Exactly solvable pieces for the spin-1 Heisenberg model on a six-coordinated tetragonal net, J = (1, 1/4, −1)

Spins 1 sit on an infinite six-coordinated tetragonal net. Its 3D cell has four sites (A1 to A4), and A4(0,−1,1) is A4 shifted by (0,−1,1) cells. Each cell's twelve bonds form three symmetry classes:
class 1, J₁ = 1: A1–A4(0,−1,1), A1–A4(0,−1,−1), A2–A3(1,0,1), A2–A3(1,0,−1) (making chains)
class 2, J₂ = 1/4: A1–A2, A1–A3, A2–A4, A3–A4 (making squares)
class 3, J₃ = −1: A1–A2(0,0,−1), A1–A3(0,0,1), A2–A4(0,0,−1), A3–A4(0,0,1) (making chains)
H = Σ J Sᵢ·Sⱼ counts each bond once, with ħ = 1. Bound the ground-state energy per site, e.

Decimal bounds are rounded outwards (lower ones down, upper ones up). Gaps and percentages come from the printed numbers.

Let cₖ be the mean of ⟨S·S⟩ over class k. The classes have 1, 1 and 1 bonds per site, so e = c₁ + (1/4)c₂ − c₃. An operator inequality on a small piece, averaged over its symmetry copies, constrains c₁, c₂ and c₃ in any state. Minimizing e under such constraints gives a lower bound. A piece's sites are numbered as listed, and a sum of spins shares its letter with its quantum number.

Single bonds allow −2 ≤ c₁, c₂, c₃ ≤ 1, so e ≥ −7/2, with the optimum c = (−2, −2, 1).

Stars.
(a) On the two-arm star {A1, A4(0,−1,1), A4(0,−1,−1)}, K = S₂+S₃ and T = S₁+K give S₁·K = (1/2)T(T+1) − (1/2)K(K+1) − 1, with minimum −3 at (K, T) = (2, 1) (next −2 at (1, 0), then −1 at (1, 1) and (2, 2)). Its two bonds of class 1 give 2c₁ ≥ −3, which the last optimum's −4 violates.
(b) On the three-arm star {A1, A2, A4(0,−1,1), A4(0,−1,−1)}, K = S₂+S₃+S₄ and T = S₁+K give S₁·K = (1/2)T(T+1) − (1/2)K(K+1) − 1, with minimum −4 at (K, T) = (3, 2) (next −3 at (2, 1), then −2 at (1, 0)). Its bonds 1–3, 1–4 (class 1) and 1–2 (class 2) give 2c₁ + c₂ ≥ −4, which the last optimum's −6 violates.
By c₃ ≤ 1, (a) and (b), e = (−c₃) + (1/4)(2c₁) + (1/4)(2c₁ + c₂) ≥ −1 − 3/4 − 1 = −11/4, now at c = (−3/2, −1, 1).

Complete multipartite pieces.
(c) On the square {A1, A4, A2, A3} (opposite corners first), K = S₁+S₂, L = S₃+S₄ and T = K+L give K·L = (1/2)T(T+1) − (1/2)L(L+1) − (1/2)K(K+1), with minimum −6 at (K, L, T) = (2, 2, 0) (next −5 at (2, 2, 1)). Its four bonds of class 2 give 4c₂ ≥ −6, which the last optimum's −4 satisfies.
They gain nothing, as c = (−3/2, −1, 1) still satisfies both inequalities kept for these pieces. The other is 2c₂ + 2c₃ ≥ −6, from equal weights on the square {A1, A1(0,0,1), A2, A3(0,0,1)} (opposite corners first).

Trial states give upper bounds.
Put A2 and A3 down and A1 and A4 up, reversing with each step along the third axis. Then 4 of 4, 4 of 4 and 0 of 4 bonds are antiparallel, so c = (−1, −1, 1) and e ≤ −9/4 = −2.25.
On each antiparallel bond of class 1, with i up and j down, now apply exp(−2iθ SˣᵢSʸⱼ), and write s = sin θ, u = cos θ. These gates commute, and a partner of spin S shortens a site's mean spin by u^(2S). Summing 2S over a site's partners gives m = 4. With g = uᵐ⁻¹, a gated bond's ⟨S·S⟩ is multiplied by gᵢgⱼ + s(gᵢ + gⱼ), and any other's by u^(2S) for each partner that its ends don't share:
  c₁ = −u⁶ − 2su³
  c₂ = −u⁸
  c₃ = u⁸
At s = 0.12, c ≈ (−1.19225, −0.94363, 0.94363) and e ≤ −2.3717.

Each row keeps the pieces above it, except in the last column. Gaps run from the exact fractions above to the −2.3717 of the gated state, relative to its magnitude.
pieces added | inequalities kept for these pieces (the strongest for each left side) | e ≥ | gap | e ≥ from these and single bonds
single bonds | 6 | −3.5000 | 48% | −3.5000
stars | 16 | −2.7500 | 16% | −2.7500
complete multipartite pieces | 2 | −2.7500 | 16% | −3.3750
The last column also rests on:
  for complete multipartite pieces, e = c₁ + (−c₃) + (1/16)(4c₂) ≥ −2 − 1 − 3/8 = −27/8
Of the inequalities kept in all rows together, 14 aren't printed above, as no bound in the table needs them.

So −2.7500 ≤ e ≤ −2.3717. The gated state leaves slack 0.0564 in c₃ ≤ 1, 0.6155 in (a) and 0.6719 in (b). Multiplied by 1, 1/4 and 1/4, that is 15%, 41% and 44% of the gap of 0.3783. With e ≤ −2.3717, single bonds and the lettered inequalities force −1.500 ≤ c₁ ≤ −0.996; −1.500 ≤ c₂ ≤ 0.514; c₃ ≥ 0.621.

Varying J₂ alone also uses:
  2c₁ + 2c₂ ≥ −5, from equal weights on the four-arm star {A1, A2, A3, A4(0,−1,1), A4(0,−1,−1)}
The bound is then a broken line:
J₂ | optimal c | e ≥
0 to 1 | (−3/2, −1, 1) | −5/2 − J₂
1 to 2 | (−1, −3/2, 1) | −2 − (3/2)J₂